Confining the equilibrium size of ¹A₁′ in two electrons on six charges 1/3 (triangle with its midpoints)

Two electrons move in the continuum around fixed point charges: X(1), X(2) and X(3) form an equilateral triangle of side 2R, and X(4), X(5) and X(6) are the midpoints of the sides opposite them, in that order. In atomic units Ĥ = h₁ + h₂ + 1/r₁₂ + C/R, with h = −∇²/2 − (1/3)/r_X(1) − (1/3)/r_X(2) − (1/3)/r_X(3) − (1/3)/r_X(4) − (1/3)/r_X(5) − (1/3)/r_X(6). Here C/R is the centres' exact repulsion, so C is 9·(1/9)/1 + 3·(1/9)/1.732 + 3·(1/9)/2 ≈ 1.359. The point group is D3h, with X(1) at (1.15, 0, 0)R and X(4) at (−0.58, 0, 0)R and the others placed by symmetry. E(R) is the lowest level in ¹A₁′ (totally symmetric). Where is its minimum, with the shape held fixed?

Bounds are rounded outwards (lower ones down, upper ones up), C is rounded down in the bound for small R, and each chord's constant term comes from its rounded slope. Gaps and percentages come from the printed numbers, and the gaps are rounded up.

At each size, h is replaced by certified lower bounds on its levels, and 1/r₁₂ by the smaller (Q r₁₂ Q)⁻¹ on a set Q of orbital pairs. That is Bazley's lower bound on E, and it also gives a ρ below the next level. A normalized ψ of K correlated Gaussians gives the upper bound λ, with residual r = (Ĥ − λ)ψ. For a shift c that makes Ĥ + c positive, (Ĥ − E)(Ĥ − ρ)/(Ĥ + c) ≥ 0. This weighted form of Temple's inequality puts E within the gap μ(ρ + c)/(ρ − λ) of λ, for a certified μ ≥ ⟨r|(Ĥ + c)⁻¹|r⟩, rounded up far enough to cover the rounding of λ. An uncertified scan with a small basis locates the well and guides the choice of sizes. At R = 1.95, where ρ = −0.209 and c = 1.454:

K | λ | weighted gap
8 | −0.4138 | 0.00216·1.245/0.2048 ≤ 0.0132
16 | −0.41455 | 0.000351·1.245/0.20555 ≤ 0.00213
32 | −0.414668 | 5.58×10⁻⁵·1.245/0.205668 ≤ 0.000338
64 | −0.4146872 | 6.38×10⁻⁶·1.245/0.2056872 ≤ 0.0000387
128 | −0.41468929 | 7.97×10⁻⁷·1.245/0.20568929 ≤ 0.00000483

The well's lowest upper bound is U = −0.41468929, at R = 1.95. Other sizes, each with its own c, can do with fewer Gaussians where they lie well above that:

R | Bazley | ρ | K | λ | weighted gap | best lower bound L | seconds
1.1 | −0.3253 | 0.021 | 16 | −0.30661 | 0.000393·1.876/0.32761 ≤ 0.00226 | −0.30887 | 17
1.7 | −0.4191 | −0.176 | 32 | −0.409821 | 5.53×10⁻⁵·1.375/0.233821 ≤ 0.000326 | −0.410147 | 20
1.9 | −0.4225 | −0.203 | 128 | −0.41449601 | 8.14×10⁻⁷·1.272/0.21149601 ≤ 0.00000490 | −0.41450091 | 100
1.942 | −0.4224 | −0.208 | 128 | −0.41467930 | 9.95×10⁻⁷·1.243/0.20667930 ≤ 0.00000599 | −0.41468529 | 110
1.95 | −0.4224 | −0.209 | 128 | −0.41468929 | 7.97×10⁻⁷·1.245/0.20568929 ≤ 0.00000483 | −0.41469412 | 110
1.97 | −0.4222 | −0.211 | 128 | −0.41468113 | 7.56×10⁻⁷·1.23/0.20368113 ≤ 0.00000457 | −0.41468570 | 99
2.01 | −0.4219 | −0.213 | 128 | −0.41453117 | 1.16×10⁻⁶·1.221/0.20153117 ≤ 0.00000703 | −0.41453820 | 87
2.23 | −0.4172 | −0.231 | 32 | −0.411150 | 5.95×10⁻⁵·1.13/0.180150 ≤ 0.000374 | −0.411524 | 21
3.5 | −0.3656 | −0.289 | 8 | −0.3623 | 0.00195·0.643/0.0733 ≤ 0.0172 | −0.3656 | 15
7.5 | −0.2481 | −0.235 | 8 | −0.2465 | 0.00254·0.374/0.0115 ≤ 0.0827 | −0.2481 | 15
16 | −0.1655 | −0.159 | 8 | −0.1633 | 0.00203·0.517/0.0043 ≤ 0.2441 | −0.1655 | 13

Scaling lengths by R turns R²Ĥ into a kinetic energy plus R times a fixed potential, so R²E is concave and lies above its chords. Between sizes a and b, R²(E − U) is therefore at least its own chord less |U|(R − a)(b − R). Give each size with L > U the reach w = R√((L − U)/|U|), rounded down. By Cauchy–Schwarz, E stays above U between two sizes whose reaches add up to more than the step between them:

R | L − U | w | w + next w, against the step
1.1 | 0.10581929 | 0.555 | 0.732 > 0.6
1.7 | 0.00454229 | 0.177 | 0.2174 > 0.2
1.9 | 0.00018838 | 0.0404 | 0.04643 > 0.042
1.942 | 0.00000400 | 0.00603 | —
1.95 | −0.00000483 | no reach | —
1.97 | 0.00000359 | 0.00579 | 0.04409 > 0.04
2.01 | 0.00015109 | 0.0383 | 0.2323 > 0.22
2.23 | 0.00316529 | 0.194 | 1.394 > 1.27
3.5 | 0.04908929 | 1.2 | 5.95 > 4
7.5 | 0.16658929 | 4.75 | 17.15 > 8.5
16 | 0.24918929 | 12.4 | —

For small R, uniting the centres and dropping the electrons' repulsion (1s², charge 2) gives E ≥ −4 + 1.3591/R, which is at least 0.53 up to R = 0.3. Its reach there is 0.452, and 1.007 > 0.8 joins it to R = 1.1. For large R, the lowest level of h is above −0.1566 at R = 16 and never falls on stretching (Lieb and Simon), so from there on E ≥ −0.3132 > U. Over all R, then, E is lowest between R = 1.942 and 1.97 (±0.72%). The chords there, rounded down to R²E ≥ 1.57852232 − 1.61815216R and 1.58986145 − 1.62396710R, keep E above −0.4146942 and −0.4147011, so that minimum is in [−0.4147011, −0.41468929]. The minimum is between 0.30357817 and 0.3035900 below separated centres with one 1s electron on a charge 1/3 and one 1s electron on another charge 1/3 (−1/18 − 1/18 = −1/9), a depth known to ±0.0019%. Other ways of breaking up, or of changing shape, may lie lower. Bazley's bounds alone first exceed U at R = 1.1 and 3.5, going outwards.